Choosing moments to bound the energy of a C₁₄H₁₄ non-Kekulé diradical with one hexagon in the extended Hubbard model

The molecule is C₁₄H₁₄, with the SMILES [CH2]C(=C)C(C=C)=C1C=CC=C([CH2])C1=C. Its 14 carbons, numbered in that order, have one π orbital each, and the 14 bonds are 1–2–3, 4–5–6, 7–8–9–10–11–12, 13–14, 2–4, 4–7, 7–13 and 11–13. The Hamiltonian is H = −t Σ hᵢⱼ + U Σ nᵢ↑nᵢ↓ + V Σ (nᵢ − 1)(nⱼ − 1), where hᵢⱼ = Σσ (c†ᵢσ cⱼσ + h.c.) hops along a bond. Here t = 1, U = 3 and V = 0.5 on the bonds, so energies are in units of t.

E₀ is the lowest energy of this finite lattice model with 14 π electrons. Which of 12 families of constraints raise a lower bound on it most?

Bounds are rounded outwards (lower ones down, upper ones up), and in the table of candidates, shares between 1.5% and 2% are rounded down. Unless stated otherwise, gaps and percentages come from the printed numbers.

The Hückel levels are ±2.361, ±1.931, ±1.309, ±1.268, ±1.104, ±0.397 and 0 (twice), so 14 free electrons leave an open shell, with two in the two orbitals at 0, at a total of −16.74. With the interaction, the best determinant found, with Sᶻ = 1, gives E₀ ≤ −9.047, and a matrix-product state of bond dimension 200 gives E₀ ≤ −10.042. Their difference, 0.995, serves as the correlation energy.

A ground state makes the matrix ⟨A†B⟩ positive semidefinite for A, B in any list of operators, and has ⟨A†(Σnᵢ − 14)⟩ = 0, so the least ⟨H⟩ under these conditions is a lower bound. The first list has 1, cᵢσ, nᵢ, nᵢ↑nᵢ↓, cᵢ↑cᵢ↓, the spins Sᵢ and their adjoints. Averaging over spin rotations, particle–hole conjugation and the symmetry (1↔3) leaves 371 unknown moments, and the bound is −16.740, which up to rounding is no better than dropping the interaction. No state has the optimal moments found. They make atom 2 empty, single and double with probabilities p₀ = 0.000, p₁ = 1.000 and p₂ = 0.000, for which Cauchy–Schwarz limits √(⟨h₁₂⟩² + ⟨h₂₃⟩² + ⟨h₂₄⟩²) to √(8p₁)(√p₀ + √p₂) = 0.00, yet they have √(1.280² + 1.280² + 0.803²) = 1.98.

At atom 2 the equations of motion are
  [c₂↑, H] = −c₁↑ − c₃↑ − c₄↑ + 3n₂↓c₂↑ + φc₂↑,
  [n₂↓c₂↑, H] = 3n₂↓c₂↑ + φn₂↓c₂↑ − (n₂↓c₁↑ − S⁻₂c₁↓ + c†₁↓c₂↑c₂↓) − (n₂↓c₃↑ − S⁻₂c₃↓ + c†₃↓c₂↑c₂↓) − (n₂↓c₄↑ − S⁻₂c₄↓ + c†₄↓c₂↑c₂↓),
where φ = 0.5(n₁ − 1) + 0.5(n₃ − 1) + 0.5(n₄ − 1) is the potential of the other atoms.
They suggest some of these 12 candidates, each taken together with adjoints, spin-rotated images and i ↔ j:
- Hubbard operators: nᵢ↓cᵢ↑ on the 14 atoms
- bond hops: c†ᵢσ cⱼσ′ on the 14 bonds
- bond pairs: cᵢσ cⱼσ′ on the 14 bonds
- spin-dressed electrons: Sᶻᵢcⱼ↑ + S⁻ᵢcⱼ↓ on the 14 bonds
- charge-dressed electrons: nᵢcⱼ↑ on the 14 bonds
- pair-dressed holes: c†ⱼ↓cᵢ↑cᵢ↓ on the 14 bonds
- electron triples: cᵢ↑cᵢ↓cⱼ↑ on the 14 bonds
- exchange operators: Sᵢ·Sⱼ on the 14 bonds
- distant pair dressings: c†ₖ↓cᵢ↑cᵢ↓ on the 19 pairs i, k two bonds apart
- distant hops: c†ᵢσ cₖσ′ on the 19 pairs i, k two bonds apart
- two-site density matrices: ρ ⪰ 0 on the 14 bonds
- three-site density matrices: ρ ⪰ 0 on the 19 connected triples

Each round tries every candidate left. The table gives the share of the remaining gap that it closes, and the best is kept. A row ends when its family is kept. We stop after five rounds. Figures for sets whose bounds aren't printed use unrounded values.

candidate | round 1 | round 2 | round 3 | round 4 | round 5
Hubbard operators | 69% | 18% | 11% | 27% | 18%
bond hops | 80%
bond pairs | 40% | 17% | 6% | 25% | 8%
spin-dressed electrons | 0% | 30% | 23%
charge-dressed electrons | 53% | 1% | 1% | 4% | 4%
pair-dressed holes | 40% | 1.8% | 3% | 24% | 7%
electron triples | 0% | 13% | 3% | 5% | 2%
exchange operators | 0% | 0% | <0.1% | 1% | 0.1%
distant pair dressings | 0% | 0% | 1% | 13% | 8%
distant hops | 0% | 33%
two-site density matrices | 29% | 3% | 4% | 16% | 0%
three-site density matrices | 64% | 19% | 15% | 34%

round | added | moments | largest block | seconds for the kept set | E₀ ≥ | gap/correlation energy
1 | bond hops | 813 | 27 | 0.8 | −11.379 | 134%
2 | distant hops | 1662 | 44 | 4.5 | −10.941 | 90%
3 | spin-dressed electrons | 1897 | 44 | 5.1 | −10.735 | 70%
4 | three-site density matrices | 2373 | 44 | 11 | −10.500 | 46%
5 | Hubbard operators | 2549 | 52 | 13 | −10.418 | 38%

The distant hops work together with the bond hops: they raise the bound by under 0.001 in round 1, but by 0.438 in round 2. Once the bond hops are in, the gain from Hubbard operators falls from 4.603 to 0.245. Leaving one family out of the final set multiplies its gap by 1.60 (bond hops), 1.13 (distant hops), 1.76 (spin-dressed electrons), 1.35 (three-site density matrices) and 1.22 (Hubbard operators).

Here are some uncertified moments of the optima found, beside the symmetry-averaged trial state's. Some spin correlations are left out.

moment | round 1 | round 2 | round 5 | trial state
⟨n₁↑n₁↓⟩ | 0.092 | 0.075 | 0.082 | 0.083
⟨n₂↑n₂↓⟩ | 0.149 | 0.155 | 0.165 | 0.168
⟨n₄↑n₄↓⟩ | 0.140 | 0.134 | 0.154 | 0.155
⟨n₅↑n₅↓⟩ | 0.135 | 0.137 | 0.145 | 0.148
⟨n₆↑n₆↓⟩ | 0.109 | 0.108 | 0.108 | 0.112
⟨h₁₂⟩ | 1.186 | 1.101 | 1.099 | 1.117
⟨h₂₄⟩ | 0.934 | 0.886 | 0.844 | 0.779
⟨h₄₅⟩ | 1.002 | 0.994 | 0.950 | 0.884
⟨h₄₇⟩ | 1.078 | 1.035 | 1.005 | 0.971
⟨h₅₆⟩ | 1.413 | 1.420 | 1.413 | 1.468
⟨S₁·S₂⟩ | – | – | −0.273 | −0.280
⟨S₂·S₄⟩ | – | – | −0.153 | −0.125
⟨S₄·S₅⟩ | – | – | −0.201 | −0.164
⟨S₄·S₇⟩ | – | – | −0.211 | −0.189

The mean occupations per one-electron orbital, each rounded on its own, are:

level | round 1 | round 2 | round 5 | trial state
−2.361 | 1.970 | 1.839 | 1.951 | 1.942
−1.931 | 1.961 | 1.933 | 1.927 | 1.920
−1.309 | 1.962 | 1.972 | 1.885 | 1.882
−1.268 | 1.951 | 1.954 | 1.881 | 1.877
−1.104 | 1.931 | 1.944 | 1.860 | 1.855
−0.397 | 1.832 | 1.777 | 1.677 | 1.649
0.000 | 1.000 | 1.000 | 1.000 | 1.000
0.397 | 0.168 | 0.223 | 0.324 | 0.351
1.104 | 0.069 | 0.056 | 0.140 | 0.145
1.268 | 0.049 | 0.046 | 0.119 | 0.123
1.309 | 0.039 | 0.028 | 0.115 | 0.118
1.931 | 0.039 | 0.067 | 0.073 | 0.080
2.361 | 0.030 | 0.161 | 0.049 | 0.058

With the multipliers checked in interval arithmetic, the families kept give −10.418 ≤ E₀ ≤ −10.042. For other values of V, here is the bracket with the first list and Hubbard operators, and the share of it that one more family closes.

V | 0 | 0.375 | 0.75 | 1.5 | 3
E₀ ≤ | −9.264 | −9.833 | −10.480 | −12.143 | −22.283
E₀ ≥ | −10.428 | −11.671 | −13.161 | −17.363 | −29.680
bond hops | 5% | 41% | 58% | 72% | 63%
bond pairs | 0% | 0% | 0% | 0.1% | 0.4%
spin-dressed electrons | 56% | 29% | 15% | 8% | 5%
charge-dressed electrons | 18% | 50% | 64% | 73% | 63%
pair-dressed holes | 8% | 4% | 2% | 2% | 4%
electron triples | 0% | 6% | 9% | 13% | 11%
exchange operators | 0% | 0% | 0% | 0% | 0%
distant pair dressings | 4% | 17% | 16% | 12% | 10%
distant hops | 0% | 0% | <0.1% | 1% | 1%
two-site density matrices | 0% | 6% | 9% | 13% | 11%
three-site density matrices | 22% | 41% | 48% | 52% | 51%